The monomer–dimer gas on a three-dimensional net with coordination 4, 5 and 6

The infinite net has sites A, B, C and D in each cell (r₁,r₂,r₃). The bonds are A–A(0,0,1), A–C, A–C(0,−1,0), A–D, A–D(0,−1,0), B–B(0,0,1), B–C, B–D(−1,0,0), C–C(0,0,1), D–D(0,0,1) and their translates, where a bare letter means cell 0. Dimers cover bonds, no two sharing a site, with activity z = 1/2. Bound the pressure p = lim (ln Z)/N per site.

Bounds are rounded outwards (lower ones down, upper ones up). Gaps and percentages come from the printed numbers.

By Heilmann–Lieb the matching polynomial's roots are real, with squares x ≤ 4(6 − 1) = 20. So p is the mean of g(x) = ½ ln(1 + (1/2)x), whose derivatives alternate in sign. By Godsil, ⟨xᵏ⟩ counts closed walks of length 2k on the tree of self-avoiding paths.

From A, the paths of 1, 2, … steps number 6, 26, 106, 414, 1630, and the closed walks of 2, 4, … steps 6, 6² + 2×5 + 4×4 = 62, 6³ + 2×6×26 + 2×5² + 4×4² + 106 = 748, then 9714 and 131740.
From B, the paths of 1, 2, … steps number 4, 14, 58, 242, 998, and the closed walks of 2, 4, … steps 4, 4² + 2×3 + 2×4 = 30, 4³ + 2×4×14 + 2×3² + 2×4² + 58 = 284, then 3078 and 36520.
From C or D, the paths of 1, 2, … steps number 5, 21, 88, 348, 1386, and the closed walks of 2, 4, … steps 5, 5² + 2×5 + 3 + 2×4 = 46, 5³ + 2×5×21 + 2×5² + 3² + 2×4² + 88 = 514, then 6336 and 82870.
With seven rings of 4 bonds per cell, the mean first departs from that on the tree of all non-reversing paths at k = 4: 6380 − 8×7/4 = 6366.

For k = 0, 1, …, the moments mₖ = ⟨xᵏ⟩ begin 1, 5, 46, 515, 6366, 83500, 1138846, 15963498. The means of (20 − x)xᵏ begin 15, 54, 405, 3934, 43820, 531154.

A Gauss, Radau or Lobatto rule replaces the spectrum by a few weighted nodes with the same moments up to order K, fixing none, one or both ends of x's range as nodes. The others are the roots of a polynomial that is orthogonal under the weight which vanishes at those ends. The rule integrates a Hermite interpolant of g, whose remainder has one sign, so rules with a node at 0 give lower bounds and the others upper bounds.
K = 1: Lobatto gives (3/4) g(0) + (1/4) g(20), so p ≥ 0.299.
   Gauss gives g(5), so p ≤ 0.627.
K = 2: Radau gives (21/46) g(0) + (25/46) g(46/5), so p ≥ 0.468.
   Radau gives (75/82) g(18/5) + (7/82) g(20) ≈ 0.4709 + 0.1023, so p ≤ 0.574.
K = 3: Lobatto gives (39/100) g(0) + (72/125) g(15/2) + (17/500) g(20) ≈ 0 + 0.4487 + 0.0408, so p ≥ 0.489.
   Gauss, from the roots of 7x² − 95x + 153, gives 0.6815 g((95 − √4741)/14) + 0.31846 g((95 + √4741)/14) ≈ 0.2247 + 0.3064, so p ≤ 0.532.
K = 4: Radau, from the roots of 459x² − 8140x + 27611, gives 0.2906 g(0) + 0.50475 g(4.569) + 0.20461 g(13.16) ≈ 0 + 0.300 + 0.207, so p ≥ 0.507.
   Radau, from the roots of 1053x² − 12380x + 16137, gives 0.6158 g(1.493) + 0.3701 g(10.26) + 0.01410 g(20) ≈ 0.172 + 0.336 + 0.017, so p ≤ 0.525.
K = 5: Lobatto, from the roots of 48411x² − 773010x + 2270744, gives 0.2626 g(0) + 0.4825 g(3.881) + 0.24901 g(12.087) + 0.005886 g(20) ≈ 0 + 0.2602 + 0.2430 + 0.0071, so p ≥ 0.5103.
   Gauss, from the roots of 321x³ − 7023x² + 37364x − 29077, gives 0.487805 g(0.93576) + 0.370460 g(6.8869) + 0.141735 g(14.056) ≈ 0.0936 + 0.2763 + 0.1476, so p ≤ 0.5175.
K = 6: Radau, from the roots of 145385x³ − 3762388x² + 27236520x − 48154202, gives 0.2112 g(0) + 0.4067 g(2.621) + 0.27667 g(8.6549) + 0.10542 g(14.603) ≈ 0 + 0.17030 + 0.23142 + 0.11156, so p ≥ 0.5132.
   Radau, from the roots of 2385015x³ − 48177912x² + 230554080x − 154700998, gives 0.4515 g(0.7992) + 0.3712 g(6.104) + 0.1749 g(13.30) + 0.002384 g(20) ≈ 0.0759 + 0.2597 + 0.1779 + 0.0029, so p ≤ 0.5164.

Gaps are relative to the last row's midpoint, p ≈ 0.515, and some odd K are skipped.
K | p ≥ | p ≤ | gap/p
6 | 0.5132 | 0.5164 | 0.62%
7 | 0.5137 | 0.5152 | 0.29%
8 | 0.51432 | 0.51494 | 0.12%
10 | 0.51452 | 0.51466 | 0.027%
12 | 0.514567 | 0.514595 | 0.0054%
These rules and 12 exact moments took 3 s. The Mayer series begins 5/4 − 23/8 + 515/48 − 3183/64 ≈ −40.63, with growing terms. At K = 8, knowing only x ≤ 40 gives p ≤ 0.51505, and having no ceiling p ≤ 0.51515, which multiply the gap by 1.2 and 1.3.

The covered share of the sites is ρ = ⟨zx/(1 + zx)⟩. Its derivatives in x alternate too, and the rules without the top node are Padé approximants. These are the first few.
ρ ≤ 5z/(1 + 5z) ≤ 0.7143
ρ ≥ 25z/(5 + 46z) ≥ 0.4464
ρ ≤ (35z + 153z²)/(7 + 95z + 153z²) ≤ 0.6011
ρ ≥ (2295z + 19586z²)/(459 + 8140z + 27611z²) ≥ 0.5287
ρ ≤ (1605z + 20349z² + 29077z³)/(321 + 7023z + 37364z² + 29077z³) ≤ 0.5667
K = 12 gives 0.55441 ≤ ρ ≤ 0.55465. The Bethe approximation, which ignores rings, gives p ≈ 0.51414, and that lies 0.083% of p below the lower bound.